Ground-state bootstrap of a double well coupled to three harmonic modes

On the whole of ℝ⁴, with ħ = 1, H = ½(p_x² + p_y² + p_z² + p_w²) + V and
  V = (x² − 2)² + (y − x)² + 0.5(z − y)² + w² + 0.5x²w².
Bound the ground energy E₀ on both sides.

Bounds, including derived ones, are rounded outwards (lower ones down, upper ones up). Widths and growth factors come from the printed numbers, and keep two significant digits.

Expanded, V = x⁴ + 0.5x²w² − 3x² − 2xy + 1.5y² − yz + 0.5z² + w² + 4. The ground state is invariant under w → −w and (x, y, z) → (−x, −y, −z). The partial derivatives of V are
  V_x = 4x³ + xw² − 6x − 2y
  V_y = −2x + 3y − z
  V_z = −y + z
  V_w = x²w + 2w
Stationarity, ⟨[H, O]⟩ = 0, gives
  O = xp_x: ⟨p_x²⟩ = 4⟨x⁴⟩ + ⟨x²w²⟩ − 6⟨x²⟩ − 2⟨xy⟩
  O = yp_y: ⟨p_y²⟩ = −2⟨xy⟩ + 3⟨y²⟩ − ⟨yz⟩
  O = zp_z: ⟨p_z²⟩ = −⟨yz⟩ + ⟨z²⟩
  O = wp_w: ⟨p_w²⟩ = ⟨x²w²⟩ + 2⟨w²⟩
  O = xp_y − yp_x: −4⟨x³y⟩ − ⟨xyw²⟩ − 2⟨x²⟩ + 9⟨xy⟩ − ⟨xz⟩ + 2⟨y²⟩ = 0
  O = xp_z − zp_x: −4⟨x³z⟩ − ⟨xzw²⟩ − ⟨xy⟩ + 7⟨xz⟩ + 2⟨yz⟩ = 0
So E₀ = ⟨ε⟩, with ε = 3x⁴ + 1.5x²w² − 6x² − 4xy + 3y² − 2yz + z² + 2w² + 4.

Every state has ⟨O†O⟩ ≥ 0, and the ground state also has ⟨O†[H, O]⟩ ≥ 0, as O cannot lower its energy. For O = ∂_x + W, with a polynomial W, these are ⟨P⟩ ≥ 0 and ⟨N⟩ ≥ 0, where
  P = xV_x + W² − W_x, N = ½V_xx − 2WV_x + 0.5|∇W|², and likewise in the other variables.

From below:
  O = ∂_x + 1.1x − 0.8y − 0.2z: P₁ = 4x⁴ + x²w² − 4.79x² − 3.76xy − 0.44xz + 0.64y² + 0.32yz + 0.04z² − 1.1
  O = ∂_y − 0.8x + 1.4y − 0.5z: P₂ = 0.64x² − 4.24xy + 0.8xz + 4.96y² − 2.4yz + 0.25z² − 1.4
  O = ∂_z − 0.2x − 0.5y + 0.8z: P₃ = 0.04x² + 0.2xy − 0.32xz + 0.25y² − 1.8yz + 1.64z² − 0.8
  O = ∂_w + 1.4w: P₄ = x²w² + 3.96w² − 1.4
  ε − 0.5P₁ − 0.5P₂ − 0.5P₃ − 0.5P₄ = x⁴ + 0.5x²w² − 3.945x² − 0.1xy − 0.02xz + 0.075y² − 0.06yz + 0.035z² + 0.02w² + 6.35
This equals 2.25 + 0.02w² + 0.5x²w² + Σ vᵀGv, where the positive pivots of G's Gaussian elimination show that it is a sum of squares:
  v = (x², 1), G = [1, −2.0125; −2.0125, 4.1], pivots ≈ 1.0, 0.050
  v = (z, y, x), G = [0.035, −0.03, −0.01; −0.03, 0.075, −0.05; −0.01, −0.05, 0.08], pivots ≈ 0.035, 0.049, 0.0075
Hence E₀ ≥ 2.25.

Give weight 1 to x and w and weight 2 to y, z and each momentum. Both conditions, for all O up to a total weight, and stationarity, for products of two such O, form a semidefinite program in the moments. Its least and greatest ⟨H⟩ bound E₀, and its duals are checked exactly. The width between the bounds is relative to the zero-point energy, E₀ − min V ≈ 4.21.

constraints | free moments | lower | upper | width | seconds
⟨V⟩ with position moments only | 10 | 0 | none | — | 0.08
weight 2, without ⟨O†[H, O]⟩ ≥ 0 | 9 | 2.38 | none | — | 0.1
weight 2 (12 operators) | 9 | 2.38 | 5.31 | 0.70 | 0.2
weight 3 (28 operators) | 36 | 3.98 | 5.23 | 0.30 | 0.4
weight 4 (72 operators) | 77 | 4.2042 | 4.238 | 0.0080 | 3
weight 5 (144 operators) | 226 | 4.20816 | 4.2179 | 0.0023 | 58

Trial states give E₀ ≤ 4.33 (Hartree product) and E₀ ≤ 4.20852 (26 oscillator states a variable). The bootstrap's upper bound passes the first at weight 4.

With constraints left out at weight 4, each bound's distance from the opposite end of the best interval, [4.20816, 4.20852], grows by the factor in brackets:

restriction | lower | upper
no product of two momenta | 4.171 (×8.7) | 4.63 (×14)
no O above weight 2 mixes three variables | 4.2041 (×1.0) | 4.239 (×1.0)
⟨O†O⟩ only without momenta | 3.22 (×230) | 4.63 (×14)
⟨O†O⟩ only to weight 3 | 4.170 (×8.9) | 4.43 (×7.4)
no O of weight 4 acts on y | 4.182 (×6.1) | 4.38 (×5.8)

The same constraints bound other means. The further columns are uncertified.

mean of | certified at weight 4 | a loose optimum at weight 2, without ⟨O†[H, O]⟩ ≥ 0 | Hartree product state
x² | [1.587, 1.642] | 2.006 | 1.66
y² | [1.740, 1.841] | 1.97 | 1.80
z² | [1.96, 2.10] | 2.13 | 2.02
w² | [0.2649, 0.2674] | 0.35 | 0.26
xy | [1.450, 1.531] | 1.75 | 1.52
z²w² | [0.518, 0.551] | not fixed | 0.53
y²w² | [0.454, 0.480] | not fixed | 0.47
x⁴ | [3.42, 3.57] | 4.026 | 3.59
p_x² | [1.65, 1.78] | 0.57 | 1.81

The loose optimum has ⟨x⁴⟩/⟨x²⟩² = 1.00, as if |x| took a single value, while the true ratio is in [1.26, 1.42]. The covariance of x and y is in [1.450, 1.531], so they are correlated. The variance of w is at least 0.264, so the dipole sum rule makes its polarizability at least 4 × 0.264² ≥ 0.278.